Do 6fπ and 6hδ cross in ClLi¹⁹⁺?

An electron in ℝ³ has H = −½Δ − 17/r_A − 3/r_B in atomic units, with A and B fixed R apart. In ξ = (r_A+r_B)/R and η = (r_B−r_A)/R, the level 6fπ has axial angular momentum m = 1, 2 nodes in ξ and 2 nodes in η, and 6hδ has m = 2, no node in ξ and 3 nodes in η (the names are those of the united atom). Are their energies E(R) ever equal?

Bounds are rounded outwards (lower ones down, upper ones up). The column "apart by at least" and the percentage come from the printed bounds.

6fπ starts from charge 20's 6f as −50/9 − (85/189)R². 4pπ, 5dπ and 6fπ never cross, so at large R they end at −289/32 (n = 4 on A), −289/50 (n = 5 on A) and −289/72 (n = 6 on A), 6fπ with parabolic numbers n₁ = 2, n₂ = 2. There it is about −289/72 − 3/R.
6hδ starts from charge 20's 6h as −50/9 − 0.08806R². 3dδ, 4fδ, 5gδ and 6hδ never cross, so at large R they end at −289/18 (n = 3 on A), −289/32 (n = 4 on A), −289/50 (n = 5 on A) and −289/72 (n = 6 on A), 6hδ with parabolic numbers n₁ = 0, n₂ = 3. There it is about −289/72 − 3/R − 81/(17R²).
These series put 6fπ lower at small R and 6hδ lower at large R.

With E = −2p²/R², 2r_Ar_B(H−E) is the sum of X = −∂(ξ²−1)∂ + m²/(ξ²−1) + p²(ξ²−1) − 20Rξ on ξ > 1 and Y = −∂(1−η²)∂ + m²/(1−η²) + p²(1−η²) − 14Rη on |η| < 1. 6fπ pairs X's third eigenvalue α with Y's third β, and 6hδ the lowest with the fourth. As α + β grows with p and vanishes at the level, a level is above a trial energy exactly when its α + β > 0 there. On Laguerre and Legendre series, X and Y are diagonal plus a sum of squares. Dropping the squares beyond a cut gives exact floors under α and β, and zeroing the coefficients beyond it gives ceilings.
At R = 0.7 and p = 1.175, 6fπ has α ≤ −13.56 and β ≤ 13.47, so α + β ≤ −0.09; 6hδ has α ≥ −30.81 and β ≥ 31.02, so α + β ≥ 0.21. So 6fπ < −2(1.175/0.7)² < 6hδ.
At R = 1.1 and p = 1.84, 6fπ has α ≥ −15.04 and β ≥ 15.26, so α + β ≥ 0.22; 6hδ has α ≤ −32.8 and β ≤ 32.6, so α + β ≤ −0.2. So 6hδ < −2(1.84/1.1)² < 6fπ.
Hence they cross between 0.7 and 1.1. At 1.1, cuts at N Laguerre and L Legendre terms give:
N | L | 6hδ | 6fπ | apart by at least | time
4 | 5 | [−6.33, −5.53] | [−5.91, −5.34] | overlap | 8 ms
5 | 7 | [−5.658, −5.645] | [−5.556, −5.549] | 0.089 | 8 ms
5 | 9 | [−5.6457, −5.6455] | [−5.5517, −5.5498] | 0.0938 | 7 ms

Bisecting [0.7, 1.1], with cuts that enclose each level to 1/30 of their difference before rounding:
R | 6fπ | 6hδ | lower | N, L (each the larger of the two levels')
0.9 | [−5.6254, −5.6253] | [−5.6204, −5.6202] | 6fπ | 6, 8
1 | [−5.592, −5.591] | [−5.634, −5.632] | 6hδ | 6, 8
0.95 | [−5.610, −5.609] | [−5.627, −5.626] | 6hδ | 6, 8
0.92 | [−5.6194, −5.6192] | [−5.6228, −5.6227] | 6hδ | 6, 9
0.91 | [−5.62237, −5.62235] | [−5.62148, −5.62146] | 6fπ | 6, 9
0.915 | [−5.6209, −5.6208] | [−5.6222, −5.6220] | 6hδ | 6, 9
0.912 | [−5.621755, −5.621754] | [−5.621722, −5.621721] | 6fπ | 7, 10
A crossing lies in [0.912, 0.915], a range of 0.33%. The product RE falls as R grows, by the virial theorem, so the energy there is between 0.915×(−5.6209)/0.912 ≥ −5.640 and 0.912×(−5.6217)/0.915 ≤ −5.603, using long cuts for 6fπ's floor at 0.915 and its ceiling at 0.912.

There, uncertified, 6fπ has kinetic energy 5.34, ⟨ξ⟩ = 2.74 and ⟨η⟩ = −0.10 in its eigenfunctions of X and Y, and 6hδ has 5.74, 3.63 and −0.06, so the slopes differ by 0.40/0.912 ≈ 0.44.

Since RE falls, on a stretch [x, y] the difference 6fπ − 6hδ is at least (y × 6fπ's floor at y − x × 6hδ's ceiling at x)/y:
on [2.27, 2.5], (2.27×5.63 − 2.5×5)/2.5 ≥ 0.112;
on [2.08, 2.27], (2.08×5.66 − 2.27×5.07)/2.27 ≥ 0.116;
on [1.92, 2.08], (1.92×5.68 − 2.08×5.14)/2.08 ≥ 0.103;
on [1.79, 1.92], (1.79×5.69 − 1.92×5.19)/1.92 ≥ 0.114;
on [1.68, 1.79], (1.68×5.69 − 1.79×5.25)/1.79 ≥ 0.0903;
on [1.585, 1.68], (1.585×5.69 − 1.68×5.29)/1.68 ≥ 0.0782;
on [1.506, 1.585], (1.506×5.68 − 1.585×5.33)/1.585 ≥ 0.0668;
on [1.1, 1.101], (1.1×5.645 − 1.101×5.551)/1.101 ≥ 0.0888.
With 12 more such stretches, not shown, that excludes a crossing from 1.1 to 2.5.